A moment bootstrap for the Hubbard model with exchange on the triangular lattice at n = 4/5

Spin-½ electrons move on an infinite two-dimensional lattice. The bond vectors, in the lattice basis, are (1,0), (0,1), (1,1). Each site has six bonds.

  H = Σ_bonds [−t T_ij + J S_i·S_j] + Σ_sites U d_i,

with T_ij = Σ_σ (c†_iσ c_jσ + h.c.), n_i = n_i↑ + n_i↓, d_i = n_i↑ n_i↓ and S_i the spin at i. Here t = 1, J = 1 and U = 4. There are n = 4/5 electrons per site, and e is the ground-state energy per site. Which families of operators raise the lower bound on e most?

Bounds on e are rounded outwards (lower ones down, upper ones up). Gaps and percentages come from the rounded bounds.

For any operators O_a, the matrix ⟨O_a† O_b⟩ is positive semidefinite. The expectation values (moments) of a ground state averaged over the symmetries of H obey this. So the least energy of all symmetric moments that do, and that have the given density, is a lower bound, which a sum of squares certifies. Sites are named by position, so 10 is the site at (1,0). The equation of motion
  [c↑(11), H] = −[c↑(00) + c↑(01) + c↑(10) + c↑(12) + c↑(21) + c↑(22)] + 4 n↓(11) c↑(11) + 0.5([S(00) + S(01) + S(10) + S(12) + S(21) + S(22)]·σ c(11))↑
suggests which O to try, with σ the Pauli matrices.

Positive density matrices on single bonds, kept throughout, give e ≥ −5.1922. At that optimum the amplitudes g = ⟨c†_i↑ c_j↑⟩ around a site have Σg² = 6 × 0.377² ≈ 0.853, above Pauli's limit ⟨n↑⟩(1 − ⟨n↑⟩) = 0.400 × 0.600 ≈ 0.240. Operators are taken from windows: those of radius 0 to 3, counted in bonds, around the site 00 hold 1, 7, 19 and 37 sites. Taking as O every c_i and c†_i in the largest window gives −3.7585. That optimum has Σg² = 6 × 0.178² ≈ 0.190. The site is empty, spin up, spin down or doubly occupied with probabilities 0.221, 0.379, 0.379 and 0.021, for which Cauchy–Schwarz allows 0.379(√0.221 + √0.021)² ≈ 0.143, so no state has these moments. Adding b_iσ = (2n_i,−σ − 1)c_iσ gives −3.0052. With windows of radius 0, 1, 2 and 3 this bound is −5.1922, −3.1382, −3.0428 and −3.0052.

Upper bounds come from trial states. Uncorrelated sites, filled at random so as to minimize just the on-site terms, have energy 0. A Hartree–Fock state in a tripled cell (local spins up to 0.22, hardly any net spin) gives e ≤ −1.5666. Separate strips holding 5/6 of the bonds, in matrix-product states of bond dimension 120, give e ≤ −1.5263. A gap is the distance from a lower bound to −1.5666, relative to the energy 1.5666 gained over the uncorrelated sites.

Each round now tries every remaining family and keeps the best. One-site operators fill the window of radius 2, and the others that of radius 1, which has 12 bonds. Here a pair i, j is a bond; a triple i, j, k is any three connected sites; l is two bonds from i; ñ_i = n_i − 1. Adjoints and all spin components are included. The 4-site ρ is the density matrix of the sites 00 01 10 11. A ground state also has ⟨[H, O]⟩ = 0, which is tried for number-conserving O of low degree whose equation needs no new moments. Each entry is the rise of the rounded lower bound, in percent of the distance 1.4386 from −3.0052 to the upper bound, and 0 stands for anything under 0.05.
family | new moments at first | round 1 | round 2 | round 3 | round 4 | round 5 | round 6
{n_i, n_i², S_i, c†_i c_j} | 77 | 47.5 | 0 | 0 | 0 | 0 | 0.1
{c_i c_i, c_i c_j} | 30 | 0 | 0 | 0 | 0 | 0 | 0
ñ_i c_j | 78 | 2.6 | 0.5 | 0.1 | 0.1 | kept | kept
S_i c_j | 88 | 66.7 | kept | kept | kept | kept | kept
c†_i c_j c_j | 79 | 0 | 0.2 | 0.1 | 0.1 | 0.1 | kept
S_i b_j | 88 | 59.8 | 1.0 | 0.5 | kept | kept | kept
ñ_i b_j | 78 | 5.3 | 0.2 | 0 | 0.1 | 0.1 | 0
c_i c_j c_k | 148 | 4.1 | 0 | 0 | 0 | 0 | 0
c†_i c_l | 24 | 0 | 0 | 0 | 0 | 0 | 0
ñ_i c_l | 99 | 0 | 0 | 0.1 | 0 | 0.1 | 0.1
S_i S_l | 14 | 0 | 0 | 0 | 0 | 0 | 0
4-site ρ | 261 | 56.6 | 1.9 | kept | kept | kept | kept
⟨[H, O]⟩ = 0 | 0 | no equations | no equations | no equations | no equations | no equations | 0.3
Most of what S_i b_j offered in round 1 is also supplied by S_i c_j. Most of what 4-site ρ offered in round 1 is also supplied by S_i c_j.

In the ladder each row adds to those above it. The last columns are some uncertified means at one optimum. Sums and limits use their unrounded values.
added | moments | largest matrix | seconds for this solve alone | lower bound | gap | d_i | T_ij | S_i·S_j | Σg² | its Cauchy–Schwarz limit
bonds only | 10 | 4 | <0.1 | −5.1922 | 231% | 0.133 | 1.508 | −0.400 | 0.853 | 0.237
c_i | 24 | 37 | <0.1 | −3.7585 | 140% | 0.021 | 0.712 | −0.569 | 0.190 | 0.143
b_i | 52 | 74 | 0.1 | −3.0052 | 92% | 0.051 | 0.604 | −0.465 | 0.137 | 0.184
S_i c_j | 140 | 98 | 0.3 | −2.0450 | 31% | 0.060 | 0.624 | −0.138 | 0.146 | 0.194
4-site ρ | 385 | 98 | 1 | −2.0170 | 29% | 0.062 | 0.627 | −0.128 | 0.148 | 0.196
S_i b_j | 482 | 122 | 2 | −2.0098 | 28% | 0.063 | 0.628 | −0.126 | 0.148 | 0.197
ñ_i c_j | 574 | 146 | 3 | −2.0083 | 28% | 0.064 | 0.629 | −0.126 | 0.148 | 0.197
c†_i c_j c_j | 680 | 170 | 3 | −2.0062 | 28% | 0.063 | 0.628 | −0.125 | 0.148 | 0.197
⟨[H, O]⟩ = 0 | 680 | 170 | 4 | −2.0018 | 28% | 0.067 | 0.633 | −0.123 | 0.150 | 0.200
all the others at once | 1121 | 212 | 10 | −1.9908 | 27% | 0.068 | 0.634 | −0.120 | 0.151 | 0.201
A spin with six neighbours has Σ_j S_i·S_j ≥ −2. In the row 'b_i', a site holds a spin with probability 0.698, which allows −1.396, yet the sum is −2.791. The later rows respect this to 0.01.

From the bound −2.0018 after round 6, leaving out c_i costs 0.2370; b_i costs 0.1407; S_i c_j costs 0.0797; 4-site ρ costs 0.0223; S_i b_j costs 0.0115; ñ_i c_j costs 0.0067; c†_i c_j c_j costs 0.0065; ⟨[H, O]⟩ = 0 costs 0.0044.

The gap 0.4242 of the best bound splits among the terms of H by the difference of their uncertified means:
term | coefficient per site | mean in the bound | in the best trial state | part of the gap
d_i | 4 | 0.068 | 0.111 | 0.172
T_ij | −3 | 0.634 | 0.611 | 0.069
S_i·S_j | 3 | −0.120 | −0.059 | 0.183

Result: −1.9908 ≤ e ≤ −1.5666, a gap of 27%.